Two bosons and an impurity in a one-dimensional trap

Two identical bosons A of mass 3 and an atom B of mass 1 move on a continuous line, each in a harmonic trap with ħ = ω = 1. Pairs repel by gδ(x − x′), with g(AA) = 3 and g(AB) = 3. E is the lowest level of odd parity of the internal motion, without the centre of mass's ½.

Bounds are rounded outwards (lower ones down, upper ones up). Gaps come from the printed numbers.

In mass-scaled coordinates this is a plane oscillator, where a pair of reduced mass μ makes a δ line of strength γ = g√μ: 3√(3/2) = 3.6742 for AA and 3√(3/4) = 2.5981 for AB. Each ordering fills a wedge of angle φ, with cos²φ = (3/2) × (3/4)/3² = 1/8 (69.295°) for AAB and cos²φ = (3/4) × (3/4)/1² = 9/16 (41.410°) for ABA. Free levels are 2, 4, 4, 6, 6, 6, 8, 8, …, and hard cores on all three pairs give 1 + 180°/69.295° in AAB, so 2 ≤ E ≤ 3.598.

In the free state with (1, 0) quanta along and across AA, √π V = 3.6742 + 2 × 2.5981 × 1/8 ≈ 4.324, so first order estimates 2 + 4.324/√π = 4.440, beyond even the hard-core value.

Weinstein weakens each line by letting it act on only n Hermite modes. With G their free resolvent, each negative eigenvalue of 1/γ + G(ε) is a level lifted above ε. Take ε = 3.02 and the mode x exp(−x²/2), which leaves 1.52 for the motion across. On one line G = Γ(−0.51)/2Γ(−0.01) = 0.01762. Between lines whose directions differ by θ, √π G = Σⱼ C(2j, j) 4⁻ʲ cos²ʲ⁻¹θ (cos²θ − 2j sin²θ)/(2j + 2 − ε):
AA and AB, θ = 69.295°: √(1/8) × [−1/1.02 − (13/16)/0.98 − (81/512)/2.98 − (205/8192)/4.98 − 0.00367/6.98 + …], so the whole series gives G = −0.37265
AB and the other AB, θ = 180° − 41.410°: −√(9/16) × [−1/1.02 − (5/32)/0.98 − (513/2048)/2.98 − 0.204/4.98 − 0.143/6.98 + …], so G = 0.55317.
On AA and the normalized sum of the AB modes (whose coupling to AA gains √2), 1/γ + G = [[0.27217 + 0.01762, −0.52701], [−0.52701, 0.38490 + 0.01762 + 0.55317]], with eigenvalues −0.00063 and 1.25. Of one free level under 3.02, none can stay, so E ≥ 3.02. At 3.07, [[0.333, −0.527], [−0.527, 0.984]] lifts zero of one, too few.

Rayleigh–Ritz with polynomials in each wedge's polar coordinates gives upper bounds. Gaps are relative to the shift from 2, about 1.04.
n | trial functions | lower | upper | gap | time
1 | 4 | 3.02 | 3.37 | 34% | 70 ms
2 | 12 | 3.0399 | 3.0467 | 0.65% | 80 ms
4 | 40 | 3.04179 | 3.04208 | 0.028% | 0.095 s
8 | 84 | 3.042025 | 3.042066 | 0.0039% | 0.13 s
16 | 180 | 3.0420588 | 3.0420652 | 0.00062% | 0.25 s
32 | 288 | 3.0420641 | 3.0420652 | 0.00011% | 0.61 s
So 3.0420641 ≤ E ≤ 3.0420652. Eight modes give 2.162 without AA (whose trial ⟨V⟩ is 0.278) and 2.735 without AB (whose trial ⟨V⟩ is 0.119).

The same methods enclose the other low levels of this symmetry.
level | free | bounds (lower at n = 8) | all cores hard
second | 4 | [4.96139, 4.96154] | 3 + 180°/69.295° ≈ 5.598 in AAB
third | 4 | [5.394335, 5.394337] | 1 + 360°/69.295° ≈ 6.195 in AAB
fourth | 6 | [6.89950, 6.89983] | 5 + 180°/69.295° ≈ 7.598 in AAB
fifth | 6 | [7.325594, 7.325606] | 3 + 360°/69.295° ≈ 8.195 in AAB
sixth | 6 | [7.570508, 7.570515] | 1 + 540°/69.295° ≈ 8.793 in AAB

Scaling all couplings:
g(AA), g(AB) | lower at n = 16 | upper
0.3, 0.3 | 2.2185113 | 2.2185114
1.5, 1.5 | 2.7465392 | 2.7465418
6, 6 | 3.276946 | 3.276958
30, 30 | 3.526186 | 3.526202